BC¹⁰⁺ at a bond length of 0.4: finding a lower bound with a short, complete proof

An electron moves around two fixed nuclei on the z axis: A, of charge 6, at z = −0.2, and B, of charge 5, at z = 0.2. Its distances are a from A and b from B. E is the ground-state energy. In atomic units, without the constant Coulomb energy between A and B,
  H = −∇²/2 + V, with V = −6/a − 5/b.
A large variational calculation gives a computed E, which guides the searches but is not used in the proofs. The task is to prove a lower bound without a basis set, and to find an upper bound.

Use the prolate spheroidal coordinates λ = 5(a + b)/2 and μ = 5(a − b)/2, and let p = λ² − μ², so that λ ≥ 1, −1 ≤ μ ≤ 1 and V = 5μ/p − 55λ/p. The lowest state is unique and has no nodes, so it is a function of λ and μ. With Δ = ∇²,
  |∇λ|² = 25(λ² − 1)/p, |∇μ|² = 25(1 − μ²)/p, ∇λ·∇μ = 0, Δλ = 50λ/p, Δμ = −50μ/p.

The local energy of φ = exp(−S) is
  W = Hφ/φ = V + ΔS/2 − |∇S|²/2.
For any state ψ of this form, integration by parts gives ⟨ψ|H − W|ψ⟩ = ∫|∇ψ − ψ∇φ/φ|²/2 ≥ 0, so E ≥ inf W (Barta's inequality). Here S must be finite inside the region. It may have cusps, but no kink across a surface, which would add a delta function to W. To be checked by hand, the proof must be short, so allow at most 20 terms in the numerator of W minus a constant, as one fraction in λ and μ. Limits are for ε → 0⁺. Proved bounds are rounded outwards, the window comes from the printed bounds, and its percentage is rounded up.

A beam search adds simple terms to S one at a time, within that limit, with constants sized from the variational calculation. At each step it keeps up to three forms of S, judged by their gap to the computed E and the length of the numerator, and in all it tries about 25. The steps below retrace the winning form, and show in hindsight that all but the last fall short of the final bound. Each new term is compared with others that are picked afterwards, from those that do clearly worse, or from the best few of those that are too long for the search.

Start with S = αλ + βμ, for which
  W = −25α²(λ² − 1)/(2p) − 25β²(1 − μ²)/(2p) + 5(5α − 11)λ/p + 5(1 − 5β)μ/p.
A search over simple configurations finds a few that bound inf W from above.
  At λ = 1, μ = 1 − ε (at B), εW tends to C₁ = 25α/2 − 25β/2 − 25, which must not be negative.
  At λ = 1.5, μ = −1 (on the axis, 0.10 from A), W is W₁ = −25α²/2 + 30α + 20β − 70.
So inf W ≤ W₁ + 8C₁/5 = −25α²/2 + 50α − 110 = −60 − 25(α − 2)²/2. Whatever the coefficients, that is at most −60.

Some candidates for a term γf, with all the coefficients optimized (computed):
  f | terms in the numerator | best γ | inf W
  λμ² | 11 | −0.54 | −40.4
  ln(λ) | 7 | no gain (meaning under about 1% of what is left to gain)
  μ/λ | 12 | no gain
  1/(3 − μ) | 17 | −11 | −35.8
  μ²/(3 + λ) | 24 | −1.9 | −34.5
  1/(3 + μ) | 17 | −9.4 | −37.7
Another candidate within the limit, μ²/(1 + λ), does better at this step. But the winning form has f = 1/(3 − μ), for which Δf = (50(1 − μ²)/(3 − μ)³ − 50μ/(3 − μ)²)/p, so that S = αλ + βμ + γ/(3 − μ).
The optimum has α ≈ 1.55, β ≈ 1.59 and γ ≈ −11.2. To leave room to round the coefficients, aim for E ≥ −36.

Round the coefficients to fractions one at a time, optimizing the rest again. Repeat with larger denominators, and keep the shortest proof found. With S = 1.55λ + 1.6μ − 11.2/(3 − μ),
  p(V + 36) = 36λ² − 55λ + 5μ − 36μ²
  pΔS/2 = 38.75λ − 40μ + 280μ/(3 − μ)² − 280(1 − μ²)/(3 − μ)³
  p|∇S|²/2 = 30.03125(λ² − 1) + 12.5(1 − μ²)(1.6 − 11.2/(3 − μ)²)²
The variables separate, as p(W + 36) = F + G with
  F = 30.03125 − 16.25λ + 5.96875λ²
  G = −35μ − 36μ² + 280μ/(3 − μ)² − 280(1 − μ²)/(3 − μ)³ − 12.5(1 − μ²)(1.6 − 11.2/(3 − μ)²)²
Numerically, F is lowest near λ = 1.36, at 18.97, and G near μ = 0.64, at −18.79. As p > 0, it is enough to prove F ≥ 18.9 and G ≥ −18.9.
Clearing the denominators of F,
  N = 160(F − 18.9) = 1781 − 2600λ + 955λ²
Put λ = 1 + w, with w ≥ 0. Then
  N = 136 − 690w + 955w²
    Its terms come closest to cancelling near w = 0.38, so try simple squares, including some that are small there, and choose among them by linear programming:
    = 29(3 − 8w)²/2 + 11/2 + 6w + 27w²
Clearing the denominators of G,
  M = 10(18.9 + G)(3 − μ)⁴ = 5629 − 13082μ − 1074μ² + 13872μ³ − 2571μ⁴ + 130μ⁵ − 40μ⁶
Put μ = 1 − 2v, with 0 ≤ v ≤ 1. Then
  M = 2864 − 33024v + 103264v² − 32704v³ − 40336v⁴ + 3520v⁵ − 2560v⁶
    Its terms come closest to cancelling near v = 0.18, so try simple squares, including some that are small there, and choose among them by linear programming:
    = 20(1 − 5v)²(1 − v)(75 + 4v³) + 20(1 − 6v)²(1 − v²)(56 + v²) + 240(1 − 6v)²(1 − v) + 4 + 36v + 24v² + 156v³ + 164v⁴ + 480v⁵ + 160v⁶
In the final forms, every term is a product of squares and of factors that are nonnegative in the allowed ranges, so W ≥ −36 everywhere, and E ≥ −36.

For an upper bound, try ψ = P exp(−S), with S = αλ and P a polynomial. With the parameters optimized (computed), a constant polynomial gives −31.11.
For one more term in it, 10 candidates are tried. The best, and a few of those that do clearly worse, would give:
  λ²: −31.12
  μ²: −31.92
  μ³: −31.25
Keep μ².
The other nine are tried for the next term, and are listed in the same way:
  μ: −32.29
  λμ: −32.19
  λ²: −31.92
Keep μ.

Take S = 13λ/9 and P = 5 + 3μ² − 2μ. By the variational principle E ≤ ⟨WP² + |∇P|²/2⟩/⟨P²⟩, where ⟨X⟩ is the mean of X with weight exp(−2S). Here
  W = V + ΔS/2 − |∇S|²/2 = 5(845 − 612λ + 162μ − 845λ²)/(162p)
  P² = 25 − 20μ + 34μ² − 12μ³ + 9μ⁴
  |∇P|²/2 = 50(1 − 6μ + 8μ² + 6μ³ − 9μ⁴)/p
The volume element is proportional to λ² − μ², with μ from −1 to 1 and λ from 1 to ∞. Every integrand is then a polynomial times exp(−kλ), and the integrals Aₙ of λⁿ exp(−kλ) obey Aₙ = A₀ + nAₙ₋₁/k.
With the exact means, ⟨P²⟩ ≈ 35.814 and ⟨WP² + |∇P|²/2⟩ ≈ −1156.3, which proves E ≤ −32.28.

Together, −36 ≤ E ≤ −32.28, a window of 3.72. The continuum starts at 0, so the state is bound, and the window is at most 12% of its binding energy.